Necessary and sufficient conditions for the well r/(1 + r)⁸ to bind

In the continuum in three dimensions, H = −∇² − g v(r) (ħ = 1, mass ½), with v(r) = r/(1 + r)⁸. For angular momenta ℓ = 0, 1, 2, 3, 6, 7 and 10, bound the coupling at which the first bound state appears.

Bounds and their coefficients are rounded outwards (lower bounds down, sufficient couplings up). The table of lower bounds and the errors come from the printed numbers.

With t = ln r and λ = ℓ + ½, a sector binds exactly when some w(t), which stands for √r times the radial function, has ∫(w′² + λ²w²) dt < g∫q w² dt, where q = r²v. Hölder's inequality and the sharp Sobolev inequality on the line then require g^p I(p) ≥ C(2λ)^(2p−1), with I(p) = ∫q^p dt and C = p^p Γ(p)²/((p − 1)^(p−1) Γ(2p)) (Glaser–Martin–Grosse–Thirring). p = 1 is Bargmann's condition. Below, y = 1 + r.

I(1) = ∫₁^∞ [1/y⁶ − 2/y⁷ + 1/y⁸] dy = 1/5 − 1/3 + 1/7 = 1/105 ≈ 0.00952381, so g ≥ 210λ
I(5/4) = ∫ r^(11/4)/(1 + r)¹⁰ dr ≈ 0.00225319, so g ≥ 338.16λ^(6/5)
I(3/2) = ∫ r^(7/2)/(1 + r)¹² dr = 91π/524288 ≈ 0.000545282, so g ≥ 382.61λ^(4/3)
I(2) = ∫₁^∞ [1/y¹¹ − 5/y¹² + 10/y¹³ − 10/y¹⁴ + 5/y¹⁵ − 1/y¹⁶] dy = 1/10 − 5/11 + 5/6 − 10/13 + 5/14 − 1/15 = 1/30030 ≈ 0.00003330003, so g ≥ 400.19λ^(3/2)
I(3) = ∫₁^∞ [1/y¹⁶ − 8/y¹⁷ + 28/y¹⁸ − 56/y¹⁹ + 70/y²⁰ − 56/y²¹ + 28/y²² − 8/y²³ + 1/y²⁴] dy = 1/15 − 1/2 + 28/17 − 28/9 + 70/19 − 14/5 + 4/3 − 4/11 + 1/23 = 1/7354710 ≈ 1.35967×10⁻⁷, so g ≥ 375.51λ^(5/3)
I(4) = ∫₁^∞ [1/y²¹ − 11/y²² + 55/y²³ − 165/y²⁴ + 330/y²⁵ − 462/y²⁶ + 462/y²⁷ − 330/y²⁸ + 165/y²⁹ − 55/y³⁰ + 11/y³¹ − 1/y³²] dy = 1/20 − 11/21 + 5/2 − 165/23 + 55/4 − 462/25 + 231/13 − 110/9 + 165/28 − 55/29 + 11/30 − 1/31 = 1/1693446300 ≈ 5.90512×10⁻¹⁰, so g ≥ 348.08λ^(7/4)
I(6) = 1/82235666262420 ≈ 1.21602×10⁻¹⁴, so g ≥ 311.13λ^(11/6)
p → ∞ is Hardy's bound. q peaks at r ≈ 0.600, where dq/dr = −r²(5r − 3)/(1 + r)⁹ vanishes, and q ≤ 0.0050292 gives g ≥ 198.83λ².

The resulting lower bounds on g are:
ℓ | p = 1 | 5/4 | 3/2 | 2 | 3 | 4 | 6 | ∞
0 | 105 | 147.1 | 151.83 | 141 | 118 | 103 | 87.3 | 49.7
1 | 315 | 550 | 656 | 735 | 738.0 | 707 | 654 | 447
2 | 525 | 1015 | 1298 | 1581 | 1729.2 | 1730.1 | 1669 | 1242
3 | 735 | 1520 | 2033 | 2620 | 3029 | 3117.4 | 3093 | 2435
6 | 1365 | 3196 | 4641 | 6631 | 8501 | 9210 | 9622 | 8400
7 | 1575 | 3794 | 5617 | 8219 | 10790 | 11831 | 12508 | 11184
10 | 2205 | 5682 | 8797 | 13616 | 18906 | 21318 | 23180 | 21921

Martin's s-wave condition is g² ∫v dr ∫r²v dr ≥ 1. Here ∫v dr = 1/6 − 1/7 = 1/42 ≈ 0.0238095 and ∫r²v dr = 1/4 − 3/5 + 1/2 − 1/7 = 1/140 ≈ 0.00714286, so g ≥ 76.

Any trial w gives a sufficient coupling, the left side's integral over the right's. Calogero's has a kink at r = R, and the Sobolev optimizers are smooth.
ℓ = 0: √min(r/R, R/r) with R = 0.58 gives 1/0.0056622, or 177. √sech(ln(r/0.57)) gives (3π/8)/0.00774226, or 152.165.
ℓ = 1: min(r/R, R/r)^(3/2) with R = 0.59 gives 3/0.0028949, or 1037. sech²(3 ln(r/0.58)/4) gives (24/5)/0.00636299, or 754.4.
ℓ = 2: min(r/R, R/r)^(5/2) with R = 0.59 gives 5/0.0018872, or 2650. sech³(5 ln(r/0.59)/6) gives (64/7)/0.00524536, or 1743.1.
ℓ = 3: min(r/R, R/r)^(7/2) with R = 0.59 gives 7/0.0013874, or 5046. sech³(7 ln(r/0.59)/6) gives (64/5)/0.00409103, or 3128.8.
ℓ = 6: min(r/R, R/r)^(13/2) with R = 0.59 gives 13/0.00076525, or 16988. sech⁸(13 ln(r/0.59)/16) gives (32768/935)/0.00361731, or 9689.
ℓ = 7: min(r/R, R/r)^(15/2) with R = 0.59 gives 15/0.00066496, or 22558. sech⁸(15 ln(r/0.6)/16) gives (98304/2431)/0.00319740, or 12647.1.
ℓ = 10: min(r/R, R/r)^(21/2) with R = 0.59 gives 21/0.00047684, or 44040. sech⁸(21 ln(r/0.6)/16) gives (688128/12155)/0.00235562, or 24034.

A validated node count gives the true thresholds, and relative errors are measured from the middle of its interval. The table has them for the better upper bound and for the best finite p above. Its last columns share out the latter's loss, unless that is negligible, between the two inequalities, in the true state (uncertified).
ℓ | between | upper bound's error | p | its error | Hölder's share | Sobolev's
0 | 152.0991 and 152.0992 | 0.043% | 3/2 | 0.18% | 83% | 17%
1 | 747.31 and 747.32 | 0.95% | 3 | 1.2% | 60% | 40%
2 | 1737.21 and 1737.22 | 0.34% | 4 | 0.41% | 58% | 42%
3 | 3123.82 and 3123.83 | 0.16% | 4 | 0.21% | 55% | 45%
6 | 9667.9 and 9668.0 | 0.22% | 6 | 0.48% | 53% | 47%
7 | 12644.51 and 12644.52 | 0.020% | 6 | 1.1% | 52% | 48%
10 | 23959.9 and 23960.0 | 0.31% | 6 | 3.3% | 52% | 48%